Temple's bound with a proved gap for an 11-site piece of the triangular lattice in the Hubbard model

The sites, with one orbital each, lie on a triangular grid:

 1   2       3
   4   5   6   7
 8       9
      10  11

The 15 nearest-neighbour bonds are 1–2, 4–5–6–7, 9–10–11, 1–4, 2–4, 2–5, 3–6, 3–7, 4–8, 5–9, 6–9 and 9–11. The Hamiltonian is H = −t Σ hᵢⱼ + U Σ nᵢ↑nᵢ↓, where hᵢⱼ = Σσ (c†ᵢσ cⱼσ + h.c.) hops along a bond. Here t = 1 and U = 6, so energies are in units of t.

With five electrons and total spin 1/2, this finite lattice model has 5,445 multiplets, with energies E₀ ≤ E₁ ≤ …. We bound E₀ from both sides, using only products of the Hamiltonian with vectors.

Bounds are rounded outwards: lower ones (including Temple's ρ) down, and upper ones (the mean energies) up. Differences and percentages come from the printed numbers.

Temple's inequality says that a state with mean energy m and variance σ² gives E₀ ≥ m − σ²/(ρ − m), provided that m < ρ ≤ E₁. It follows from ⟨(H − E₀)(H − ρ)⟩ ≥ 0. A Ritz value for E₁ is an upper bound, so it can't serve as ρ. But the repulsion is positive, so no level Eⱼ falls as U grows, and at U = 0 all are known. The one-electron levels are −3.1433, −2.2963, −1.7321, −0.4482, −0.2847, 0.7880, 1 (twice), 1.3636, 1.7321 and 2.0210. Listing their occupations from the lowest up, the free doublets begin:

level | occupations | energy
E₀ | 221 | −12.6113
E₁ | 212 | −12.0471
E₂ | 2201 | −11.3274
E₃ | 122 | −11.2001
E₄ | 22001 | −11.1639
E₅–E₆ | 2111 | −10.7632
E₇–E₈ | 21101 | −10.5997
E₉ | 2021 | −10.1990
E₁₀ | 220001 | −10.0912
E₁₁ | 20201 | −10.0355
E₁₂–E₁₃ | 1211 | −9.9162
E₁₄–E₁₅ | 2200001, 22000001 | −9.8792
E₁₆–E₁₇ | 12101 | −9.7527
E₁₈–E₁₉ | 211001 | −9.5270
E₂₀ | 220000001 | −9.5156
E₂₁ | 2102 | −9.4793
E₂₂–E₂₃ | 1121 | −9.3520
E₂₄–E₂₅ | 21011 | −9.3158
E₂₆–E₂₉ | 2110001, 21100001 | −9.3150
E₃₀–E₃₁ | 11201 | −9.1885
E₃₂ | 21002 | −9.1523
E₃₃ | 2200000001 | −9.1471
E₃₄ | 202001 | −8.9628

The free E₁ gives ρ = −12.048, but at U = 6 the best trial state has m = −10.575607, which is above it. So start from E₃₄ ≥ −8.963 and raise U in steps, with the start and the steps planned from the numerical low spectrum up to the final U. Eⱼ ≥ x means that at most j levels lie below x, so finding i of them in a window under x leaves at most j − i below the window, there and at all larger U. Residuals verify each value to 10⁻⁴ (0.4 s in all, without the planning).

U | known | eigenvalues found below that | conclusion
0.25 | E₃₄ ≥ −8.963 | −8.9680, −8.9810, −9.0425, −9.0588, −9.1220, −9.1220, −9.1424, −9.1731, −9.1872, −9.1872, −9.1918, −9.2116, −9.3299, −9.3450, −9.3615, −9.3884 | E₁₈ ≥ −9.389
0.7 | E₁₈ ≥ −9.389 | −9.3953, −9.4294, −9.5397, −9.5397, −9.5507, −9.5795, −9.6703, −9.6967, −9.82593 | E₉ ≥ −9.827
1.6 | E₉ ≥ −9.827 | −9.8329, −9.8656, −10.0169, −10.11992 | E₅ ≥ −10.121
2.1 | E₅ ≥ −10.121 | −10.1516, −10.2205, −10.3573 | E₂ ≥ −10.358
4.3 | E₂ ≥ −10.358 | −10.3734 | E₁ ≥ −10.374

So ρ = −10.374 is valid at U = 6, whereas such a chain from E₃₀ or E₃₂ is estimated to end near −10.55 or −10.61. The trial states are Lanczos vectors grown from the free ground doublet, which has Σ⟨nᵢ↑nᵢ↓⟩ = 0.0343 + 0.0726 + 4×0.0288 + 0.1153 + 0.0557 + 2×0.0973 + 0.0027 = 0.5904, and so m ≈ −12.6113 + 6×0.5904. The tridiagonal matrix begins with −9.07, 0.41, 7.68, −1.14, 2.98 on its diagonal and 3.80, 4.26, 6.16, 4.85 beside it. Lehmann's bound is Temple's for the vector of the same Krylov space that makes it highest. Widths are shares of the 1.51 that m gains in all.

Lanczos steps | m ≥ E₀ | σ² | ρ − m | Temple | width | Lehmann | width
0 | −9.069 | 14.4 | −1.305 | no bound | – | no bound | –
1 | −10.4028 | 1.99 | 0.0288 | −79.6 | 4583% | −78.5 | 4510%
2 | −10.5209 | 0.264 | 0.1469 | −12.32 | 119% | −12.11 | 105%
3 | −10.557 | 0.119 | 0.183 | −11.21 | 43% | −11.00 | 29%
4 | −10.569 | 0.0426 | 0.195 | −10.79 | 15% | −10.72 | 10%
6 | −10.574 | 0.00708 | 0.200 | −10.610 | 2.4% | −10.595 | 1.4%
8 | −10.57535 | 0.00116 | 0.20135 | −10.5812 | 0.39% | −10.5787 | 0.22%
10 | −10.57555 | 0.000276 | 0.20155 | −10.5770 | 0.096% | −10.57628 | 0.048%
12 | −10.575599 | 0.000047 | 0.201599 | −10.57584 | 0.016% | −10.57574 | 0.0093%
15 | −10.575607 | 0.0000043 | 0.201607 | −10.575629 | 0.0015% | −10.575620 | 0.00086%

Taking E₀ ≈ −10.575607, after three steps the upper bound is off by 0.019 and Temple's by 0.63. The inequality allows the admixed states to sit at ρ, 0.202 above E₀, while their typical excitation energy σ²/(m − E₀) is 0.119/0.019 ≈ 6.3. The numerical E₁ ≈ −10.037 in place of ρ would narrow Temple's last bracket by a factor of 2.67. Temple's last bound is −10.575629, and Lehmann's best gives −10.575620 ≤ E₀ ≤ −10.575607. This doublet is nondegenerate, with the next at least 0.201607 higher.